CH₃⁸⁺ as a rhombus: a lower bound from the local energy of a combination of Slater functions

An electron moves around these fixed nuclei, with positions (x, y, z) in bohr:
  1: charge 6 at (0.011, 0, 0)
  2: charge 1 at (−1.207, 0, 0)
  3: charge 1 at (−0.598, 0.35, 0)
  4: charge 1 at (−0.598, −0.35, 0)
E is the ground-state energy. In atomic units, without the constant repulsion between the nuclei, H = −∇²/2 + V, where V is the sum over the nuclei of −(charge)/(distance from the nucleus). Write Δ for ∇².
A variational calculation with many Gaussians gives E ≈ −21.699 (computed). The task is to prove a lower bound without a basis set.

Terms that are alike share a coefficient, and are written as sums:
  Σ is over all the nuclei
  Σ_A is over nucleus 1
  Σ_B is over nucleus 2
  Σ_C is over nuclei 3 and 4
  Σ_K is over the pairs (1, 3) and (1, 4), 0.70 apart
  Σ_L is over the pairs (2, 3) and (2, 4), 0.70 apart
  Σ_M is over the pair (3, 4), 0.70 apart
  Σ_U is over the triple (2, 3, 4)
Inside a sum, a, b and d are the electron's distances from the first, second and third nucleus. So |∇a| = 1 and Δa = 2/a, and c = ∇a·∇b is the cosine of the angle between the directions to the two nuclei. Also r² = x² + y² + z².

For a positive function P, which may have cusps but no kink across a surface, the local energy of φ = P is
  W = Hφ/φ = V − ΔP/(2P).
For any state ψ, integration by parts gives ⟨ψ|H − W|ψ⟩ = ∫|∇ψ − ψ∇φ/φ|²/2 ≥ 0, so E ≥ inf W (Barta's inequality). If P is a linear combination of fixed functions, W ≥ a given bound is one linear constraint on the coefficients for each point, so the best bound comes from linear programs, and needs no integrals. Only a few constraints are active. Adding a multiple of f to P changes W at the rate ((V − W)f − Δf/2)/P. The sum of these rates, weighted by the active constraints' Lagrange multipliers, is the rate at which the best bound starts to change, so it gives the coefficient's sign. The exception is an f that outgrows P far away, as a negative coefficient would then make P negative. Limits are for ε → 0⁺. Where W diverges, the constraint is that its leading coefficient is not negative, and the rates are those of that coefficient. The rates use the printed coefficients. Multipliers and optimized values are only computed. The multipliers add up to 1, apart from those where W diverges, and negligible ones are left out. “Proved” means that P > 0 and W ≥ the bound were verified for all configurations by interval arithmetic on boxes, with 1/r as a coordinate far away, and with each pole bounded through its coefficient. Proved bounds are rounded down, and the gaps and their percentages come from the bounds and E as printed.

Far away, W tends to −k²/2 if P falls off as exp(−kr), so the bound can only approach E if k ≤ √(−2E) ≈ 6.59. Start with equal orbitals on all the nuclei, P = Σ(exp(−5.7a)). At a nucleus, W has a pole with coefficient 5.7/P minus the charge. For one nucleus of each kind:
  nucleus 1: P ≈ 1.037, coefficient −0.503
  nucleus 2: P ≈ 1.037, coefficient 4.497
  nucleus 3: P ≈ 1.055, coefficient 4.403
A negative pole leaves W unbounded below, so this gives no bound.

Each new term comes from a scan of simple ones, with exponents and constants sized from the variational calculation. Every candidate in turn is added, with all the coefficients roughly optimized, and is set aside if that fails or makes them very large. One of the rest is picked by how close its bound comes to the computed E, with a penalty for a long formula. The other candidates shown are sampled afterwards, favouring those that gain, but leaving out any that beat it or nearly tie. Pairs of the candidates shown are tried too, though some may be skipped. A pair is kept only if it looks clearly better than those tried that include the term picked and have no tiny coefficient. The search also tries dropping a term that it added earlier. These tries are reported only when they are adopted.

Round 1. About 120 candidates are tried for a term βf, including these:
  f = Σ_K((b² − a²) exp(−10b)), Δf = Σ_K((20a²/b − 60b − 100a² + 40ac + 100b²) exp(−10b)).
  f = exp(−10√(0.1 + r²)), Δf = (100r²/(0.1 + r²) + 10r²/((0.1 + r²)√(0.1 + r²)) − 30/√(0.1 + r²)) exp(−10√(0.1 + r²)).
  f = Σ_A(exp(−10a)), Δf = Σ_A((100 − 20/a) exp(−10a)).
  f = Σ_K((a + b)² exp(−2.85a − 2.85b)), Δf = Σ_K((4(a + b)/a − 5.7(a + b)²/a + 4(a + b)/b − 5.7(a + b)²/b + 4(1 + c) − 22.8(1 + c)(a + b) + 16.245(1 + c)(a + b)²) exp(−2.85a − 2.85b)). It outgrows P far away, so β ≥ 0.
  f = Σ_U(exp(−1.9a − 1.9b − 1.9d)).
With all the coefficients optimized again:
  f | best β | bound
  Σ_K((b² − a²) exp(−10b)) | −100 | −252
  exp(−10√(0.1 + r²)) | −2.1 | −29
  Σ_A(exp(−10a)) | 0.14 | −27
  Σ_K((a + b)² exp(−2.85a − 2.85b)) | no bound
  Σ_U(exp(−1.9a − 1.9b − 1.9d)) | no bound
Keep Σ_A(exp(−10a)), so that P = Σ(exp(−5.7a)) + β Σ_A(exp(−10a)).
With β = 0.2, E ≥ −27.2 is proved, which leaves a gap of 5.5 to the computed E.
At the optimum, the active constraint is:
  (1) (−0.135, 0, 0), 0.15 from nucleus 1: multiplier 1

Round 2. About 110 candidates are tried for a term γf, including these:
  f = Σ_K((b − a) exp(−5.7b)), Δf = Σ_K((−2/a + 2/b − 11.4(b − a)/b + 11.4(c − 1) + 32.49(b − a)) exp(−5.7b)).
  f = x² exp(−5.7√(0.05 + r²))/(0.05 + r²), Δf = (2/(0.05 + r²) − 39.9x²/((0.05 + r²)√(0.05 + r²)) − 14x²/(0.05 + r²)² + 32.49r²x²/(0.05 + r²)² + 28.5r²x²/((0.05 + r²)²√(0.05 + r²)) + 8r²x²/(0.05 + r²)³) exp(−5.7√(0.05 + r²)).
  f = Σ_M(exp(−5.7a − 2.85b) + exp(−2.85a − 5.7b)), Δf = Σ_M((−11.4/a − 5.7/b + 8.1225(5 + 4c)) exp(−5.7a − 2.85b) + (−5.7/a − 11.4/b + 8.1225(5 + 4c)) exp(−2.85a − 5.7b)).
  f = Σ_C(exp(−5.7a)), Δf = Σ_C((32.49 − 11.4/a) exp(−5.7a)).
  f = z² exp(−5.7√(0.1 + r²))/(0.1 + r²), Δf = (2/(0.1 + r²) − 39.9z²/((0.1 + r²)√(0.1 + r²)) − 14z²/(0.1 + r²)² + 32.49r²z²/(0.1 + r²)² + 28.5r²z²/((0.1 + r²)²√(0.1 + r²)) + 8r²z²/(0.1 + r²)³) exp(−5.7√(0.1 + r²)).
  f = Σ_L((a − b) exp(−5.7a)), Δf = Σ_L((2/a − 11.4(a − b)/a − 2/b + 11.4(c − 1) + 32.49(a − b)) exp(−5.7a)).
  f = Σ_L(b exp(−5.7a)), Δf = Σ_L((2/b − 11.4b/a + 32.49b − 11.4c) exp(−5.7a)). It outgrows P far away, so γ ≥ 0.
With all the coefficients optimized again:
  f | rate at (1) | best γ | bound
  Σ_K((b − a) exp(−5.7b)) | 0.60 | 1.1 | −26.4
  x² exp(−5.7√(0.05 + r²))/(0.05 + r²) | 7.7 | 0.13 | −26.2
  Σ_M(exp(−5.7a − 2.85b) + exp(−2.85a − 5.7b)) | −0.72 | −0.86 | −26.4
  Σ_C(exp(−5.7a)) | −3.3 | −0.91 | −23.9
  z² exp(−5.7√(0.1 + r²))/(0.1 + r²) | −2.1 | −0.38 | −26.2
  Σ_L((a − b) exp(−5.7a)) | −0.10 | −1.6 | −26.8
  Σ_L(b exp(−5.7a)) | −0.11 | no gain (meaning under about 1% of what is left to gain)
Keep Σ_C(exp(−5.7a)), so that P = Σ(exp(−5.7a)) + β Σ_A(exp(−10a)) + γ Σ_C(exp(−5.7a)).
With γ = −0.9 and β = 0.09, E ≥ −24 is proved, which leaves a gap of 2.3.
At the optimum, the active constraints are:
  (1) (−0.38, 0, 0), 0.39 from nucleus 1: multiplier 1
  (2) (0.011 + ε, 0, 0), on nucleus 1: the coefficient of 1/ε in W, multiplier 0.88

Round 3. About 110 candidates are tried for a term δf, including these:
  f = Σ_K(exp(−5.7a − 2.85b)), Δf = Σ_K((−11.4/a − 5.7/b + 8.1225(5 + 4c)) exp(−5.7a − 2.85b)).
  f = z² exp(−10√(0.1 + r²)), Δf = (2 + 100r²z²/(0.1 + r²) + 10r²z²/((0.1 + r²)√(0.1 + r²)) − 70z²/√(0.1 + r²)) exp(−10√(0.1 + r²)).
  f = Σ_K((a² − b²) exp(−15a)), Δf = Σ_K((−90a + 30b²/a + 225a² − 225b² + 60bc) exp(−15a)).
  f = z² exp(−10√(0.05 + r²)), Δf = (2 + 100r²z²/(0.05 + r²) + 10r²z²/((0.05 + r²)√(0.05 + r²)) − 70z²/√(0.05 + r²)) exp(−10√(0.05 + r²)).
  f = Σ_L(exp(−5.7a − 2.85b)), Δf = Σ_L((−11.4/a − 5.7/b + 8.1225(5 + 4c)) exp(−5.7a − 2.85b)).
With all the coefficients optimized again:
  f | rates at (1), (2) | weighted sum | best δ | bound
  Σ_K(exp(−5.7a − 2.85b)) | 6.0, −0.081 | 5.9 | 0.29 | −22.74
  z² exp(−10√(0.1 + r²)) | −0.052, 0 | −0.052 | −8.0 | −23.54
  Σ_K((a² − b²) exp(−15a)) | 0.80, −8.1 | −6.3 | −0.015 | −23.91
  z² exp(−10√(0.05 + r²)) | −0.088, 0 | −0.088 | −4.2 | −23.59
  Σ_L(exp(−5.7a − 2.85b)) | −0.50, −0.0014 | −0.50 | −0.59 | −23.65
Keep Σ_K(exp(−5.7a − 2.85b)), so that P = Σ(exp(−5.7a)) + β Σ_A(exp(−10a)) + γ Σ_C(exp(−5.7a)) + δ Σ_K(exp(−5.7a − 2.85b)).
With δ = 0.3, γ = −0.9 and β = 0.17, E ≥ −22.76 is proved, which leaves a gap of 1.1.
At the optimum, the active constraints are:
  (1) (0.1, 0, 0.08), 0.12 from nucleus 1: multiplier 0.54
  (2) (−0.43, 0, 0.15), 0.42 from nuclei 3 and 4: multiplier 0.46

Round 4. So far k = 5.7. Try other values in P = Σ(exp(−ka)) + β Σ_A(exp(−10a)) + γ Σ_C(exp(−ka)) + δ Σ_K(exp(−ka − 0.5kb)), optimizing the coefficients for each:
  k = 4.7: −24.49
  k = 5.2: −23.45
  k = 5.7: −22.75
  k = 6.1: −23.73
  k = 6.5: −25.24
So k stays at 5.7.

Round 5. About 110 candidates are tried for a term ηf, including these:
  f = Σ_M(exp(−5a − 5b)), Δf = Σ_M((−10/a − 10/b + 50 + 50c) exp(−5a − 5b)).
  f = Σ_U(abd exp(−1.9a − 1.9b − 1.9d)). It outgrows P far away, so η ≥ 0.
  f = Σ_C(exp(−10a)), Δf = Σ_C((100 − 20/a) exp(−10a)).
  f = Σ_B(exp(−5.7a)), Δf = Σ_B((32.49 − 11.4/a) exp(−5.7a)).
  f = Σ_A(a exp(−5.7a)), Δf = Σ_A((2/a − 22.8 + 32.49a) exp(−5.7a)). It outgrows P far away, so η ≥ 0.
  f = Σ_C(a² exp(−5.7a)), Δf = Σ_C((6 − 34.2a + 32.49a²) exp(−5.7a)). It outgrows P far away, so η ≥ 0.
With all the coefficients optimized again:
  f | rates at (1), (2) | weighted sum | best η | bound
  Σ_M(exp(−5a − 5b)) | −0.038, 1.8 | 0.81 | 0.46 | −22.62
  Σ_U(abd exp(−1.9a − 1.9b − 1.9d)) | −0.17, 0.48 | 0.13 | 0.75 | −22.72
  Σ_C(exp(−10a)) | −0.090, −6.0 | −2.8 | −0.038 | −22.64
  Σ_B(exp(−5.7a)) | −0.041, −0.50 | −0.25 | −0.98 | −22.48
  Σ_A(a exp(−5.7a)) | −2.2, 2.1 | −0.22 | no gain
  Σ_C(a² exp(−5.7a)) | −0.71, 3.2 | 1.1 | 0.21 | −22.65
Keep Σ_B(exp(−5.7a)), so that P = Σ(exp(−5.7a)) + β Σ_A(exp(−10a)) + γ Σ_C(exp(−5.7a)) + δ Σ_K(exp(−5.7a − 2.85b)) + η Σ_B(exp(−5.7a)).
With η = −0.98, δ = 0.2, γ = −0.94 and β = 0.136, E ≥ −22.51 is proved, which leaves a gap of 0.81.
At the optimum, the active constraints are:
  (1) (0.053, 0, 0.114), 0.12 from nucleus 1: multiplier 0.71
  (2) (−0.46, 0, 0.1), 0.39 from nuclei 3 and 4: multiplier 0.29

Round 6. About 110 candidates are tried for a term ζf, including these:
  f = Σ_A(a² exp(−10a)), Δf = Σ_A((6 − 60a + 100a²) exp(−10a)).
  f = Σ_L(exp(−5.7a − 2.85b)).
  f = Σ_L(b exp(−5.7a)). It outgrows P far away, so ζ ≥ 0.
  f = Σ_A(a exp(−15a)), Δf = Σ_A((2/a − 60 + 225a) exp(−15a)).
With all the coefficients optimized again:
  f | rates at (1), (2) | weighted sum | best ζ | bound
  Σ_A(a² exp(−10a)) | −0.28, 0.063 | −0.18 | −1.1 | −22.30
  Σ_L(exp(−5.7a − 2.85b)) | −0.018, −0.84 | −0.26 | no gain
  Σ_L(b exp(−5.7a)) | −0.072, −0.74 | −0.27 | no gain
  Σ_A(a exp(−15a)) | 1.3, −0.21 | 0.86 | 0.21 | −22.34
Keep Σ_A(a² exp(−10a)), so that P = Σ(exp(−5.7a)) + β Σ_A(exp(−10a)) + γ Σ_C(exp(−5.7a)) + δ Σ_K(exp(−5.7a − 2.85b)) + η Σ_B(exp(−5.7a)) + ζ Σ_A(a² exp(−10a)).
With ζ = −1.1, η = −0.98, δ = 0.25, γ = −0.95 and β = 0.083, E ≥ −22.31 is proved, which leaves a gap of 0.61.

In all, P = Σ(exp(−5.7a)) + 0.083 Σ_A(exp(−10a)) − 0.95 Σ_C(exp(−5.7a)) + 0.25 Σ_K(exp(−5.7a − 2.85b)) − 0.98 Σ_B(exp(−5.7a)) − 1.1 Σ_A(a² exp(−10a))
gives E ≥ −22.31. The gap is 2.8% of the binding energy, −E.